Weighted clusters for the spin-1/2 Heisenberg model on a six-coordinated tetragonal net, J = (1, 0.5, 0.6)

Spins 1/2 sit on an infinite six-coordinated tetragonal net. Its 3D cell has eight sites (A1 to A8), and A1(0,0,1) is A1 shifted by (0,0,1) cells. Each cell's 24 bonds form three symmetry classes:
class 1, J₁ = 1: A1–A1(0,0,1), A2–A2(0,0,1), A3–A3(0,0,1), A4–A4(0,0,1), A5–A5(0,0,1), A6–A6(0,0,1), A7–A7(0,0,1), A8–A8(0,0,1) (making chains)
class 2, J₂ = 0.5: A1–A3, A1–A3(0,0,1), A2–A5, A2–A5(0,0,1), A4–A6, A4–A6(0,0,−1), A7–A8, A7–A8(0,0,−1) (making chains)
class 3, J₃ = 0.6: A1–A2, A1–A6(1,0,−1), A2–A8(1,0,0), A3–A4, A3–A5(0,1,0), A4–A7(0,1,1), A5–A7, A6–A8 (making chains)
H = Σ J Sᵢ·Sⱼ counts each bond once, with ħ = 1. Bound the ground-state energy per site, e.

Bounds are rounded outwards (lower ones down, upper ones up). Unless stated otherwise, gaps and percentages come from the printed numbers.

Let c₁, c₂, c₃ be the means of ⟨S·S⟩ over each class. Then e = c₁ + 0.5 c₂ + 0.6 c₃. Adding angular momenta shows 2c₁ ≥ −1 on a two-arm star (A1, A1(0,0,1), A1(0,0,−1)), 2c₁ + 2c₃ ≥ −3/2 on a four-arm star (A1, A2, A1(0,0,1), A1(0,0,−1), A6(1,0,−1)) and c₁ + 2c₂ ≥ −3/4 on a triangle (A1, A3, A3(0,0,1)). Multiplying by 0.075, 0.3 and 0.25 and summing gives e ≥ −0.7125.

Any state bounds e from above. These repeat a unit along the given cell vectors, perhaps with commuting or disjoint gates on top, so that interval arithmetic can evaluate them on the infinite lattice.
optimized unit | repeated by | e ≤
16 unentangled spins | (1,0,0) (0,1,0) (0,0,2) | −0.3560
16 spins with 48 commuting gates exp(−iθSᶻSᶻ), one a bond, in local axes | (1,0,0) (0,1,0) (0,0,2) | −0.4881
one 16-site cluster | (1,0,0) (0,1,0) (0,0,2) | −0.4434
one 16-site cluster joined by four 4-site gates | (1,0,0) (0,1,0) (0,0,2) | −0.5027

For Anderson's cluster bound, spread one cell's total couplings, 8 for c₁, 4 for c₂ and 4.8 for c₃, over the matching terms in a cluster, to make an operator W. Averaged over its symmetry copies, ⟨W⟩ = 8e in the ground state, so e ≥ λ/8 for its lowest eigenvalue λ. The weights can be tuned, and other terms added with weights that cancel over equivalent places, since neither changes that average. These are six of 47 clusters tried with tuned weights, each the best trade-off of bound and simplicity in its size range, except V, picked as a weaker contrast:
I, A1 with its six neighbours: A1, A3, A3(0,0,1), A1(0,0,1), A1(0,0,−1), A2, A6(1,0,−1)
II, A1 with its six neighbours and two further sites: A1, A3, A3(0,0,1), A1(0,0,1), A1(0,0,−1), A2, A6(1,0,−1), A8(1,0,0), A8(1,0,−1)
III, A1 with its six neighbours and four further sites: A1, A3, A3(0,0,1), A1(0,0,1), A1(0,0,−1), A2, A6(1,0,−1), A2(0,0,−1), A6(1,0,0), A8(1,0,0), A8(1,0,−1)
IV, A1 with its six neighbours and six further sites: A1, A3, A3(0,0,1), A1(0,0,1), A1(0,0,−1), A2, A6(1,0,−1), A2(0,0,−1), A6(1,0,0), A8(1,0,0), A8(1,0,−1), A2(0,0,1), A6(1,0,−2)
V, a class-1 bond with its nine neighbours and two further sites: A1, A1(0,0,1), A3(0,0,1), A3, A3(0,0,2), A1(0,0,−1), A1(0,0,2), A2, A6(1,0,0), A2(0,0,1), A6(1,0,−1), A8(1,0,1), A8(1,0,−1)
VI, A1 with its six neighbours and seven further sites: A1, A2, A6(1,0,−1), A8(1,0,0), A8(1,0,−1), A7(1,0,0), A3, A3(0,0,1), A1(0,0,1), A1(0,0,−1), A2(0,0,−1), A6(1,0,0), A2(0,0,1), A6(1,0,−2)

The table has certified lower bounds on e, with the number of free weights in brackets. The gap is from a row's best bound to the best trial state's energy, relative to that energy's magnitude, 0.5027.
cluster | sites | bonds by class | equal weights | tuned weights | added pair terms | added four-site terms | gap | seconds
I | 7 | 3+4+2 | −0.7336 | −0.6244 (2) | none free | none free | 24% | <0.1
II | 9 | 4+4+4 | −0.7322 | −0.6166 (4) | −0.5976 (7) | −0.5967 (14) | 19% | 0.3
III | 11 | 6+4+8 | −0.7382 | −0.6125 (7) | −0.5938 (15) | −0.5888 (125) | 17% | 13
IV | 13 | 8+4+10 | −0.6800 | −0.6008 (9) | −0.5875 (24) | not run | 17% | 2
V | 13 | 7+6+6 | −0.6868 | −0.6175 (7) | −0.5848 (21) | not run | 16% | 3
VI | 14 | 8+6+10 | −0.6715 | −0.6008 (10) | −0.5869 (30) | not run | 17% | 5
On V, tuned weights close 38% of the gap from −0.6868 and added pair terms 18%.

Number the sites of IV from 1 to 13. Each row's terms share its weight evenly.
for | terms | equal weight | mean in a ground state of that W | tuned weight
c₁ | 1–4, 1–5 | 2 | −0.410 | 5.58
c₁ | 2–3 | 1 | −0.659 | 0.05
c₁ | 6–8, 7–9 | 2 | −0.480 | 1.26
c₁ | 6–12, 7–13 | 2 | −0.451 | 1.11
c₁ | 10–11 | 1 | −0.686 | 0
c₂ | 1–2, 1–3 | 2 | −0.042 | 2.51
c₂ | 2–5, 3–4 | 2 | −0.151 | 1.49
c₃ | 1–6, 1–7 | 0.96 | −0.190 | 3.54
c₃ | 4–9, 5–8 | 0.96 | −0.291 | 0.16
c₃ | 4–12, 5–13 | 0.96 | −0.317 | −0.07
c₃ | 6–10, 7–11 | 0.96 | −0.132 | 0.73
c₃ | 8–11, 9–10 | 0.96 | −0.141 | 0.44
Equal weights let c₁ be −0.686 on 10–11 but −0.410 on the equivalent 1–4. Tuning gives these two terms the weights 0 and 2.8, and both means become −0.431 in a mixture of the tuned W's lowest states. For total Sᶻ = 1/2, 3/2, 5/2, 7/2, 9/2, W's lowest levels are −4.8062, −4.7602, −4.6613, −4.3631, −3.6168, and no other sector goes below the least of them. With these rounded weights, interval Cholesky factorization proves W ≥ −4.8062, so e ≥ −0.6008.

That optimum still tells apart operators that the lattice makes equivalent. Added terms equalize the sets (a), (b) and (c) in turn, each the best of up to four tried, using seven of the 15 further free weights.
set | added terms | mean just before its turn | weight
(a) | S·S on 1–10, 1–11 | 0.054 | 0.16
(a) | S·S on 4–10, 5–11 | −0.052 | −0.3
(a) | S·S on 6–7 | 0.096 | 0.39
(a) | S·S on 6–9, 7–8 | −0.053 | −0.35
(a) | S·S on 8–13, 9–12 | 0.044 | 0.1
(b) | S·S on 2–6, 3–7 | −0.012 | 0.27
(b) | S·S on 2–13, 3–12 | −0.126 | −0.27
(c) | S·S on 1–12, 1–13 | 0.165 | −1.03
(c) | S·S on 4–7, 5–6 | 0.180 | 0.89
(c) | S·S on 8–10, 9–11 | 0.188 | 0.14
The twelve earlier weights are now 6.55, 0.06, 0.7, 0.68, 0.01, 2.74, 1.26, 4.49, 0.13, −0.41, 0.59, 0. With this rounding, W ≥ −4.7205, so e ≥ −0.5901, a gain of 0.0107. With unrounded weights, the three steps bring 76%, 14% and 10% of the gain. The table's −0.5875 comes from a separate certificate, with all 24 free weights tuned to seven decimals.

The best lower bound is the table's entry for V with added pair terms, whose certificate isn't printed. So −0.5848 ≤ e ≤ −0.5027, which is 0.1467 to 0.2288 below the unentangled state's −0.3560.
uncertified mean | optimum of cluster V | best trial state | difference × coefficient in e
c₁ | −0.4381 | −0.3896 | 0.0485
c₂ | −0.0328 | −0.0130 | 0.0099
c₃ | −0.2169 | −0.1777 | 0.0235
The last column adds up to 0.0819, which differs from cluster V's gap of 0.0821 owing to rounding.

Retuning cluster IV, without added terms, at other values of J₂ gives these bounds, beside its uncertified means:
J₂ | e ≥ | c₁ | c₂ | c₃
−0.1 | −0.5845 | −0.45 | 0.01 | −0.22
0.1 | −0.5849 | −0.45 | −0.02 | −0.22
0.3 | −0.5907 | −0.44 | −0.04 | −0.22
0.7 | −0.6154 | −0.41 | −0.09 | −0.24
0.9 | −0.6352 | −0.39 | −0.11 | −0.25
1.3 | −0.6938 | −0.31 | −0.18 | −0.25
Used as a trial state at another J₂, the original ground state has energy e + (c₂)(J₂ − 0.5), which can't be below that row's bound. Since e ≤ −0.5027, J₂ = 1.3 gives c₂ ≥ (−0.6938 + 0.5027)/0.8 ≥ −0.239 and J₂ = −0.1 gives c₂ ≤ (−0.5845 + 0.5027)/(−0.6) ≤ 0.137.